Delsarte–Yudin bounds for 49 pure states on ℂP² with the exponential repulsion exp(−6r)

N = 49 pure states of a system with 3 levels act as classical particles. Unit vectors x and y have the distance r = √(1 − |⟨x,y⟩|²). The energy E sums exp(−6r) over all 1176 pairs, and E₀ is its minimum.

Bounds are rounded outwards (lower ones down, upper ones up). Gaps come from the printed bounds.

Write exp(−6r) as f(t), with t = |⟨x,y⟩|². The zonal polynomials of ℂP² are P₁ = (3t − 1)/2, P₂ = (10t² − 8t + 1)/3, P₃ = (35t³ − 45t² + 15t − 1)/4, P₄ = (126t⁴ − 224t³ + 126t² − 24t + 1)/5, P₅ = (462t⁵ − 1050t⁴ + 840t³ − 280t² + 35t − 1)/6, … By the addition theorem, each structure factor S_k = 1 + (2/49) Σ_pairs P_k(t) is a sum of squares. For h = Σ c_k P_k,
E = 1200.5 c₀ − 24.5 h(1) + Σ_pairs (f − h) + 24.5 Σ_(k≥1) c_k S_k,
so E₀ ≥ 1200.5 c₀ − 24.5 h(1) if h ≤ f and c₁, c₂, … ≥ 0.

Where should h touch f? The uniform moments are ⟨t^j⟩ = 1/3, 1/6, 1/10, 1/15, 1/21, … If S₁ to S_m vanished, a particle's 48 partners would have Σ t^j = 49⟨t^j⟩ − 1 = 46/3, 43/6, 39/10, 34/15, 4/3, … up to j = m. Rule m, the Gauss or Radau quadrature for these sums, puts w partners at each root t of a polynomial. As f's derivatives are nonnegative, its Hermite interpolant there is an h ≤ f. Each has c_k ≥ 0, and proves E₀ ≥ 24.5 Σ w f. The last column is the rule's own 1 + Σ w P_(m+1)(t), which no real configuration can make negative. All entries are calculated from the unrounded t and w.
m | polynomial | t (w) | f(t) | lower bound | S_(m+1)
1 | 72t − 23 | 0.319 (48) | 0.007085 | 8.33 | −7.6
2 | t(92t − 43) | 0 (15.19), 0.467 (32.81) | 0.002479, 0.01254 | 11.00 | −4.8
3 | 400t² − 284t + 31 | 0.135 (27.87), 0.575 (20.13) | 0.003768, 0.02004 | 12.452 | −1.3
4 | t(155t² − 125t + 19) | 0 (5.59), 0.203 (25.63), 0.603 (16.79) | 0.002479, 0.004721, 0.02284 | 12.6957 | 1.3
At m = 5, 455t³ − 225t² − 45t + 11 has a root outside (0, 1). Rule 4 has S₆ = 3.7, S₇ = −1.4, S₈ = 1.2, S₉ = 1.2, S₁₀ = 1.4.

For an explicit h of degree 4, round the nodes to 0, 0.2, 0.2, 0.6, 0.6 (doubled where h is tangent). Calculated unrounded and shown to 7 decimals, f's divided differences are
order 0: 0.0024788, 0.0046702, 0.0046702, 0.0224889, 0.0224889
order 1: 0.010957, 0.0156642, 0.0445469, 0.1066742
order 2: 0.0235358, 0.0722068, 0.1553184
order 3: 0.0811182, 0.2077791
order 4: 0.2111015
h = 0.0024788 + 0.010957t + 0.0235358t(t − 0.2) + 0.0811182t(t − 0.2)² + 0.2111015t(t − 0.2)²(t − 0.6)
= 0.0024788 + 0.0044281t + 0.0501969t² − 0.1299833t³ + 0.2111015t⁴
= 0.0133961 + 0.0420662 P₁ + 0.0463475 P₂ + 0.0280352 P₃ + 0.008377 P₄.
Here f − h = t(t − 0.2)²(t − 0.6)² f⁽⁵⁾(ξ)/120 ≥ 0, h(1) = 0.138222 and E₀ ≥ 12.695.

Rule 4 violates S₇ ≥ 0. Linear programs go further, with h ≤ f proved in interval arithmetic.
degree | k > 4 held at S_k ≈ 0 | nearest shells t (w) with w ≥ 0.01, uncertified | lower bound | next S_k ≤ −0.002 (k ≤ 18) | seconds
7 | 7 | 0.033 (8.78), 0.225 (22.93), 0.607 (16.28) | 12.7132 | S₈ = −0.24 | 0.04
8 | 7, 8 | 0.065 (7.94), 0.233 (21.39), 0.608 (16.16) | 12.7163 | – | 0.04

The best of 1000 numerical descents has, numerically, 49 inequivalent sites, with t from 0.001 to 0.686. Its verified energy gives 12.7163 ≤ E₀ ≤ 12.7913. Random positions average 18.485, so the correlation energy (the amount that the upper bound saves) is 5.694. Relative to the correlation energy, the gap is 78% at degree 1, 31% at 2, 6.0% at 3, 1.7% at 4, 1.4% at 7 and 1.3% at 8.

Of the remaining gap of 0.0750, Σ (f − h) supplies 55.9% (all shares are uncertified, and from unrounded values). Here the trial's pairs are assigned to the relaxed optimum's nearest shell in t:
r | partners, relaxed | partners, trial | share of gap
0.626 | 16.2 | 16.69 | 47.5%
0.876 | 21.4 | 17.88 | 7.8%
0.967 | 7.94 | 11.06 | 0.5%
1.000 | 2.51 | 2.37 | 0.1%
The S_k supply 44.1%. Forbidding P_k at degree 8 adds the last column to the relative gap. A 0 means zero within the solvers' tolerance.
k | c_k | relaxed S_k | trial S_k | share of gap | loss
1 | 0.0423 | 0 | 5.4×10⁻⁵ | 0.1% | 155%
2 | 0.0467 | 0 | 0.0012 | 1.8% | 67%
3 | 0.0284 | 0 | 0.0033 | 3.0% | 28%
4 | 0.00875 | 0 | 0.030 | 8.5% | 3.6%
5 | 0 | 1.5 | 2.0 | 0% | 0
6 | 0 | 2.7 | 1.7 | 0% | 0
7 | 0.00113 | 0 | 0.53 | 19.5% | 0.36%
8 | 0.000578 | 0 | 0.59 | 11.2% | 0.054%

No slack term can exceed the gap, so a ground state has every r ≥ 0.29 (by interval bounds on the last f − h; the trial's least is 0.560) and S₁ ≤ 0.0750/(24.5c₁) ≤ 0.073.